Certifying the spin gap of a C₁₀H₁₀ hydrocarbon with one pentagon in the Pariser–Parr–Pople model

The molecule is C₁₀H₁₀, with the SMILES C=CC1=C(C=C)C(=C)C=C1. Its 10 carbons, numbered in that order, have one π orbital each, and the 10 bonds are 1–2–3–4–5–6, 7–8, 9–10, 3–10, 4–7 and 7–9. The Hamiltonian is H = −t Σ hᵢⱼ + U Σ nᵢ↑nᵢ↓ + Σ Vᵢⱼ(nᵢ − 1)(nⱼ − 1), where hᵢⱼ = Σσ (c†ᵢσ cⱼσ + h.c.) hops along a bond. Here t = 2.4 eV and U = 11.26 eV. The geometry is idealized as flat, with bonds of 1.4 Å, regular rings, radial bonds from the rings and 120° angles in the chains; 1–2–3–4 and 3–4–5–6 are trans. The last sum has each pair of atoms once. At r Å apart, Vᵢⱼ is Ohno's form U/√(1 + (Ur/14.4)²) rounded to 0.01 eV, which at the shortest distances gives 7.59 eV at 1.40 Å, 5.54 eV at 2.265 Å and 5.25 eV at 2.425 Å.

For 10 π electrons in this finite lattice model, E(S) is the lowest energy with total spin S. Which spin lies lowest, and by how much?

Bounds are rounded outwards (lower ones down, upper ones up). Gaps and ratios come from the rounded numbers.

The Hückel levels are −5.6009, −3.4419, −3.0849, −1.8619, −0.8948, 0.4983, 2.0033, 2.8221, 4.4123 and 5.1484 eV, so 10 free electrons close a shell below a gap of 1.3931 eV. Atom by atom, the frontier orbitals are (0.42, 0.16, −0.36, −0.43, 0.19, 0.50, 0.01, 0.02, 0.41, 0.15) at −0.8948 eV and (0.29, −0.06, −0.28, 0.32, 0.07, −0.34, 0.14, −0.67, 0.32, −0.21) at 0.4983 eV. The odd ring on atoms 3, 4, 7, 9 and 10 puts the graph outside Lieb's theorem. The table has the first four of the six possible spins.

S | multiplets | free electrons | E(S) ≤ (Lanczos vector)
0 | 19,404 | −29.77 | −20.991
1 | 29,700 | −28.38 | −20.050
2 | 12,375 | −24.51 | −17.169
3 | 1,925 | −18.60 | −12.962

The trial states suggest Δ = E(1) − E(0) ≈ 0.941 eV, but a positive lower bound on Δ needs a lower bound on E(1) above −20.991 eV. We minimize ⟨H⟩ over moments for which ⟨A†B⟩ is a positive semidefinite matrix, and verify the dual solution in interval arithmetic. The sector enters as ⟨A†Z⟩ = 0 for Z = Σnᵢ − 10 and the total Sᶻ − S and S⁺, which annihilate a multiplet's top state. Rung 0 draws A and B from 1, cᵢσ, nᵢ, nᵢ↑nᵢ↓, cᵢ↑cᵢ↓ and the spins Sᵢ, and each later rung adds a family, all together with adjoints, spin-rotated images and i ↔ j.

rung | added | moments | seconds | E(0) ≥ | E(1) ≥ | Δ ≥ | Δ ≤
0 | – | 335 and 615 | 0.7 | −29.485 | −28.267 | −7.276 | 9.435
1 | nᵢ↓cᵢ↑ on the 10 atoms | 470 and 885 | 1.3 | −24.708 | −23.722 | −2.731 | 4.658
2 | c†ᵢσ cⱼσ′ and cᵢσ cⱼσ′ on the 10 bonds | 1021 and 2365 | 12 | −22.506 | −21.378 | −0.387 | 2.456
3 | Sᶻᵢcⱼ↑ + S⁻ᵢcⱼ↓ on the 10 bonds | 1469 and 3261 | 25 | −22.007 | −21.038 | −0.047 | 1.957

No rung proves Δ > 0: the last leaves 0.988 eV between the bounds on E(1), which is 1.0 times the expected gap. The differences of each rung's two lower bounds, 0.986, 1.128 and 0.969 eV from rung 1 on, are only estimates. At rung 1, a rotation-invariant mixture with only ⟨S²⟩ ≥ 2 has 470 moments and gives E(1) ≥ −24.708 eV, a loss of 0.986 eV. Keeping Sᶻ = 1 but dropping the condition on S⁺ gives −23.722 eV, with no loss at these digits.

Some uncertified moments at rung 3, beside the trial states', are:

moment | S = 0, optimum | S = 0, trial | S = 1, optimum | S = 1, trial
⟨Sᶻ₁⟩ | 0.000 | 0.000 | 0.154 | 0.138
⟨Sᶻ₂⟩ | 0.000 | 0.000 | −0.006 | −0.036
⟨Sᶻ₃⟩ | 0.000 | 0.000 | 0.097 | 0.126
⟨Sᶻ₄⟩ | 0.000 | 0.000 | 0.147 | 0.205
⟨Sᶻ₅⟩ | 0.000 | 0.000 | −0.017 | −0.055
⟨Sᶻ₆⟩ | 0.000 | 0.000 | 0.208 | 0.222
⟨Sᶻ₇⟩ | 0.000 | 0.000 | −0.026 | −0.075
⟨Sᶻ₈⟩ | 0.000 | 0.000 | 0.271 | 0.288
⟨h₁₂⟩ | 1.628 | 1.700 | 1.476 | 1.578
⟨h₂₃⟩ | 0.869 | 0.761 | 0.986 | 0.910
⟨h₃₄⟩ | 1.204 | 1.333 | 0.789 | 0.571
⟨h₃,₁₀⟩ | 0.938 | 0.795 | 1.165 | 1.275
⟨h₄₅⟩ | 0.936 | 0.799 | 1.090 | 1.073
⟨h₄₇⟩ | 0.824 | 0.682 | 0.945 | 0.919
⟨h₅₆⟩ | 1.590 | 1.682 | 1.397 | 1.454
⟨h₇₈⟩ | 1.458 | 1.596 | 1.197 | 1.266
electrons per orbital at −1.8619 | 1.883 | 1.878 | 1.825 | 1.861
electrons per orbital at −0.8948 | 1.778 | 1.831 | 1.105 | 1.056
electrons per orbital at 0.4983 | 0.274 | 0.226 | 0.946 | 0.981
electrons per orbital at 2.0033 | 0.072 | 0.091 | 0.128 | 0.131

For the plain Hubbard model on the same graph, in units of t, the first rungs give these lower bounds on Δ.

model | E(0) ≤ | E(1) ≤ | difference | rung 1 | rung 2
Hubbard, U = 1t | −10.088 | −9.651 | 0.437 | 0.275 | 0.290
Hubbard, U = 2t | −8.204 | −7.863 | 0.341 | −0.109 | −0.039
Hubbard, U = 4t | −5.604 | −5.379 | 0.225 | −0.606 | −0.465